Forces and potentials from energy bounds for ¹Ag, ³B₂u and ¹B₂u in H₆⁴⁺ (2 × 3 ladder, R = 1.25 bohr)

Two electrons move in the continuum around fixed nuclei: H(1), H(2) and H(3) are one row of a square grid of spacing R, and H(4), H(5) and H(6) lie beside them in that order, where R = 1.25. In atomic units Ĥ = h₁ + h₂ + 1/r₁₂, with h = −∇²/2 − 1/r_H(1) − 1/r_H(2) − 1/r_H(3) − 1/r_H(4) − 1/r_H(5) − 1/r_H(6). Energies omit the nuclear repulsion, 7·1/1.25 + 4·1/1.768 + 2·1/2.5 + 2·1/2.795 ≈ 9.378. The point group is D2h, with H(1) at (−0.63, −1.25, 0) and H(2) at (−0.63, 0, 0) and the others placed by symmetry. In each of the sectors ¹Ag (totally symmetric), ³B₂u (transforming like y) and ¹B₂u, the levels are E₀ ≤ E₁ ≤ …, with each multiplet counted once. What does an enclosure of E₀ prove about the exact state?

Bounds are rounded outwards (lower ones and ρ down, upper ones up), and the factor 2λ + 2c − s is rounded up. Relative widths come from the printed numbers.

Certified lower bounds on the levels of h include −4.159 (1ag), −3.269 (1b₂u), −2.379 (2ag) and −1.565 (2b₂u). Their sums bound the levels of Ĥ, as the repulsion is positive. Bazley's projection, 1/r₁₂ ≥ (Q r₁₂ Q)⁻¹ with Q spanned by the pairs of 35 orbitals, restores part of it:

sector | some low configurations without repulsion | Bazley's E₀ ≥ | Bazley's E₁ ≥
¹Ag | (1ag)² −8.318, 1ag 2ag −6.538, (1b₂u)² −6.538 | −7.538 | −6.041
³B₂u | 1ag 1b₂u −7.428, 1ag 2b₂u −5.724, 1b₂u 2ag −5.648 | −6.905 | −5.360
¹B₂u | 1ag 1b₂u −7.428, 1ag 2b₂u −5.724, 1b₂u 2ag −5.648 | −6.667 | −5.340

A normalized ψ of K correlated Gaussians has λ = ⟨Ĥ⟩ and r = (Ĥ − λ)ψ. Even with half its kinetic energy, h is certified to stay above −5. So with T the electrons' kinetic energy and any s > 0, Ĥ + c ≥ (T + s)/2 for c = 10 + s/2. Given ρ ≤ E₁ and μ ≥ ⟨r|(Ĥ + c)⁻¹|r⟩, the weighted Temple inequality bounds λ − E₀ by ε = μ(ρ + c)/(ρ − λ). Where Bazley's bound on E₀ is closer, ε is the distance to that. The part χ of ψ orthogonal to the exact state lies above ρ and has ⟨χ|Ĥ − E₀|χ⟩ ≤ ε, so ‖χ‖² ≤ b = ε/(ρ − λ) and ⟨χ|T|χ⟩ ≤ τ = 2ε + (2λ + 2c − s)b. By hydrogen's inequality ⟨χ|1/r|χ⟩ ≤ ‖χ‖‖∇χ‖, its 1/r₁₂ is at most √(bτ), and its Σ1/r over both electrons twice that. For an operator A ≥ 0, √⟨A⟩ obeys the triangle inequality, so the exact mean lies between the two values (√⟨ψ|A|ψ⟩ ± √⟨χ|A|χ⟩)², once the larger is divided by 1 − b. Each step is rounded outwards, with μ covering the rounding of λ, and each ± has one more unit in its last digit for the rounding of the root before it.

¹Ag has ρ = −6.041, s = 2 and c = 11. Some smaller bases give:

K | λ | μ | ε | b | τ | √(T in ψ) ± √τ | exact T
16 | −7.4986 | 0.00556 | 0.0190 | 0.0131 | 0.104 | 1.386 ± 0.324 | [1.1, 3.0]
32 | −7.50060 | 0.00104 | 0.00354 | 0.00243 | 0.0193 | 1.387 ± 0.140 | [1.55, 2.34]
64 | −7.500939 | 0.000153 | 0.000520 | 0.000357 | 0.00283 | 1.3874 ± 0.0533 | [1.77, 2.08]

At K = 128 (75 s), λ = −7.5009885 and μ = 1.75×10⁻⁵. Rounding up, ε = 0.0000595, b = 0.0000595/1.4599885 = 4.08×10⁻⁵, τ = 2·0.0000595 + 5.00·4.08×10⁻⁵ = 0.000323 and √(bτ) = 0.000115.

A | mean in ψ | its root ± √(bound in χ) | exact mean | relative width
T | 1.92497 | 1.3874 ± 0.0181 | [1.87, 1.98] | 5.7%
1/r₁₂ | 0.74174 | 0.8612 ± 0.0109 | [0.723, 0.761] | 5.1%
Σ1/r_H(1) | 1.48455 | 1.2184 ± 0.0153 | [1.447, 1.523] | 5.1%
Σ1/r_H(2) | 2.11474 | 1.4542 ± 0.0153 | [2.070, 2.160] | 4.3%

³B₂u has ρ = −5.36, s = 2 and c = 11. Some smaller bases give:

K | λ | μ | ε | b | τ | √(T in ψ) ± √τ | exact T
16 | −6.8919 | 0.00403 | 0.0131 | 0.00856 | 0.0795 | 1.544 ± 0.283 | [1.5, 3.4]
32 | −6.89339 | 0.000779 | 0.00287 | 0.00188 | 0.0175 | 1.544 ± 0.134 | [1.98, 2.83]
64 | −6.893649 | 0.000105 | 0.000387 | 0.000253 | 0.00235 | 1.5446 ± 0.0486 | [2.23, 2.54]

At K = 128 (75 s), λ = −6.8936839 and μ = 1.29×10⁻⁵. Rounding up, ε = 0.0000475, b = 0.0000475/1.5336839 = 3.10×10⁻⁵, τ = 2·0.0000475 + 6.22·3.10×10⁻⁵ = 0.000288 and √(bτ) = 9.45×10⁻⁵.

A | mean in ψ | its root ± √(bound in χ) | exact mean | relative width
T | 2.38579 | 1.5446 ± 0.0171 | [2.33, 2.44] | 4.6%
1/r₁₂ | 0.512810 | 0.71611 ± 0.00974 | [0.498, 0.527] | 5.7%
Σ1/r_H(1) | 1.56617 | 1.2515 ± 0.0139 | [1.531, 1.602] | 4.5%
Σ1/r_H(2) | 1.76380 | 1.3281 ± 0.0139 | [1.727, 1.802] | 4.3%

¹B₂u has ρ = −5.34, s = 2 and c = 11. Some smaller bases give:

K | λ | μ | ε | b | τ | √(T in ψ) ± √τ | exact T
16 | −6.6190 | 0.00552 | 0.0245 | 0.0192 | 0.179 | 1.526 ± 0.425 | [1.2, 3.9]
32 | −6.62099 | 0.00125 | 0.00553 | 0.00432 | 0.0403 | 1.527 ± 0.202 | [1.7, 3.1]
64 | −6.621401 | 0.000202 | 0.000893 | 0.000697 | 0.00650 | 1.5274 ± 0.0808 | [2.09, 2.59]

At K = 128 (64 s), λ = −6.621471 and μ = 2.30×10⁻⁵. Rounding up, ε = 0.000102, b = 0.000102/1.281471 = 7.96×10⁻⁵, τ = 2·0.000102 + 6.76·7.96×10⁻⁵ = 0.000743 and √(bτ) = 0.000244.

A | mean in ψ | its root ± √(bound in χ) | exact mean | relative width
T | 2.33313 | 1.5275 ± 0.0274 | [2.25, 2.42] | 7.3%
1/r₁₂ | 0.73459 | 0.8571 ± 0.0158 | [0.707, 0.763] | 7.6%
Σ1/r_H(1) | 1.51400 | 1.2304 ± 0.0222 | [1.45, 1.57] | 7.9%
Σ1/r_H(2) | 1.81660 | 1.3478 ± 0.0222 | [1.75, 1.88] | 7.2%

The total energy E is E₀ ∈ [λ − ε, λ] plus the centres' own [9.3782, 9.3783]. The virial theorem gives the force on a uniform stretch, −R dE/dR = E + ⟨T⟩:

state | E | E + ⟨T⟩ | dE/dR | the frame tends to
¹Ag | [1.8771, 1.8774] | [3.7471, 3.8574] | [−3.086, −2.997] | expand
³B₂u | [2.4844, 2.4847] | [4.8144, 4.9247] | [−3.940, −3.851] | expand
¹B₂u | [2.7566, 2.7569] | [5.0066, 5.1769] | [−4.15, −4.00] | expand

The exact means are ordered (with chains of overlapping ones in braces) as follows.
T: ¹Ag < {¹B₂u, ³B₂u}
1/r₁₂: ³B₂u < {¹B₂u, ¹Ag}
Σ1/r_H(1): {¹Ag, ¹B₂u, ³B₂u}, where ¹Ag lies below ³B₂u
Σ1/r_H(2): {³B₂u, ¹B₂u} < ¹Ag